Weighted Anderson clusters for a spin-1 Heisenberg strip with three sites, one triangle and one square per cell

Each cell n ∈ ℤ has spins aₙ, bₙ and cₙ of length 1 (ħ = 1), and

H = Σₙ [aₙ·bₙ + bₙ·cₙ + aₙ·cₙ + cₙ·aₙ₊₁ + cₙ·aₙ₊₂].

Bound the ground-state energy per cell, e, by sharing each coupling among its copies in a finite cluster, equally and then optimally.

Gaps come from the printed, rounded bounds.

If the translates of K add up to H, then e is at least K's lowest level. All bounds are verified and rounded outwards. On the consecutive sites c₁, a₂, b₂, c₂, a₃ (written c₁…a₃), equal shares give

K = a₂·b₂ + b₂·c₂ + a₂·c₂ + (1/2) (c₁·a₂ + c₂·a₃) + c₁·a₃.

The lowest sectors of K begin at −5.5041 for total spin 0 (6 multiplets), −4.903 for 1 (15), −3.610 for 2 (15) and −1.544 for 3 (10). The lowest is a root of 2λ⁴ + 23λ³ + 81λ² + 74λ − 47. So e ≥ −5.505.

On b₁…a₃, equal shares give

K = a₂·b₂ + (1/2) (b₁·c₁ + b₂·c₂ + c₁·a₂ + c₂·a₃) + a₂·c₂ + c₁·a₃.

The lowest sectors of K begin at −5.775 for total spin 0 (15 multiplets), −5.646 for 1 (36), −5.140 for 2 (40) and −3.795 for 3 (29). So e ≥ −5.775.

The lowest multiplet has ⟨b₁·c₁⟩ = −1.38 and ⟨b₂·c₂⟩ = 0.92; ⟨c₁·a₂⟩ = −0.92 and ⟨c₂·a₃⟩ = −1.41. To first order, moving part of a positive coupling to a copy with a higher mean raises the level. Optimizing and rounding gives

K = a₂·b₂ + 0.25 b₁·c₁ + 0.75 b₂·c₂ + a₂·c₂ + 0.5 c₁·a₂ + 0.5 c₂·a₃ + c₁·a₃.

The lowest sectors of K begin at −5.230 for total spin 0, −5.3713 for 1, −4.899 for 2 and −3.623 for 3. So e ≥ −5.372. This cluster's −5.365 in the table below uses the shares before rounding.

Matrix-product states of bond dimension χ give e ≤ −4.007 (χ = 2), −4.259 (χ = 4), −4.383 (χ = 8), −4.422 (χ = 16), −4.449 (χ = 32) and −4.453 (χ = 48). For 7 of the 10 clusters tried, picked by their results, the table has the lower bound with equal shares, that level's total spin, and the bound with optimized shares. A gap is the distance to −4.453 as a fraction of |e| ≈ 4.453.

cluster | spins | states | equal shares | total spin | gap | optimized | gap | time
c₁…a₃ | 5 | 243 | −5.505 | 0 | 24% | −5.505 | 24% | 0.02 s
b₁…a₃ | 6 | 729 | −5.775 | 0 | 30% | −5.365 | 20% | 0.07 s
a₁…a₃ | 7 | 2187 | −5.131 | 0 | 15% | −4.919 | 10% | 0.1 s
b₁…b₃ | 7 | 2187 | −5.685 | 0 | 28% | −5.351 | 20% | 0.1 s
c₁…c₃ | 7 | 2187 | −5.131 | 0 | 15% | −4.919 | 10% | 0.1 s
c₁…a₄ | 8 | 6561 | −4.857 | 0 | 9.1% | −4.789 | 7.5% | 0.3 s
b₁…a₄ | 9 | 19683 | −5.092 | 1 | 14% | −4.777 | 7.3% | 2 s

So −4.777 ≤ e ≤ −4.453. The lower bound comes from the row b₁…a₄, by a separate certificate that is not printed. The cluster b₁…b₃, which cuts a₁·b₁, a₁·c₁, c₀·a₂ on the left and b₃·c₃, a₃·c₃, c₂·a₄ on the right, leaves an optimized gap of 0.898, which is 1.9 times the 0.466 of a₁…a₃, which cuts c₀·a₁, c₋₁·a₁, c₀·a₂ on the left and a₃·b₃, a₃·c₃, c₂·a₄ on the right. On a₁…a₃ optimizing gains 0.212. With the rest kept equal, reweighting aₙ·bₙ alone recovers 57% of the unrounded gain; bₙ·cₙ alone, 32%; aₙ·cₙ alone, 24%; cₙ·aₙ₊₁ alone, under 0.1% (separate gains need not add up).

On b₁…a₄, the rounded shares below, listed from left to right, prove e ≥ −4.778. This cluster's −4.777 in the table above uses the shares before rounding. At the optimum, some state of the lowest level gives all copies of a term one mean. The means are uncertified.

term | copies' means at equal shares | new shares | common mean at the optimum | trial state
aₙ·bₙ | −1.39, −1.06 | 0.34, 0.66 | −0.878 | −0.819
bₙ·cₙ | −1.55, 0.47, 0.30 | 0.05, 0.55, 0.4 | −0.872 | −0.819
aₙ·cₙ | −1.09, −1.18 | 0.45, 0.55 | −0.616 | −0.592
cₙ·aₙ₊₁ | −1.03, −1.02, −1.45 | 0.21, 0.6, 0.19 | −1.090 | −1.130
cₙ·aₙ₊₂ | −1.15, −1.45 | 0.56, 0.44 | −1.321 | −1.092

With coupling J on cₙ·aₙ₊₂, the cluster b₁…a₃ has these rounded best shares. The upper bounds use χ ≤ 16.

J | equal-share bound | shares of bₙ·cₙ | cₙ·aₙ₊₁ | e ≥ | e ≤
0.25 | −4.780 | 0, 1 | 0.5, 0.5 | −4.212 | −3.829
0.5 | −5.073 | 0.25, 0.75 | 0.5, 0.5 | −4.576 | −3.980
1.5 | −6.561 | 0.3, 0.7 | 0.6, 0.4 | −6.232 | −4.995
2 | −7.399 | 0.4, 0.6 | 0.7, 0.3 | −7.145 | −5.670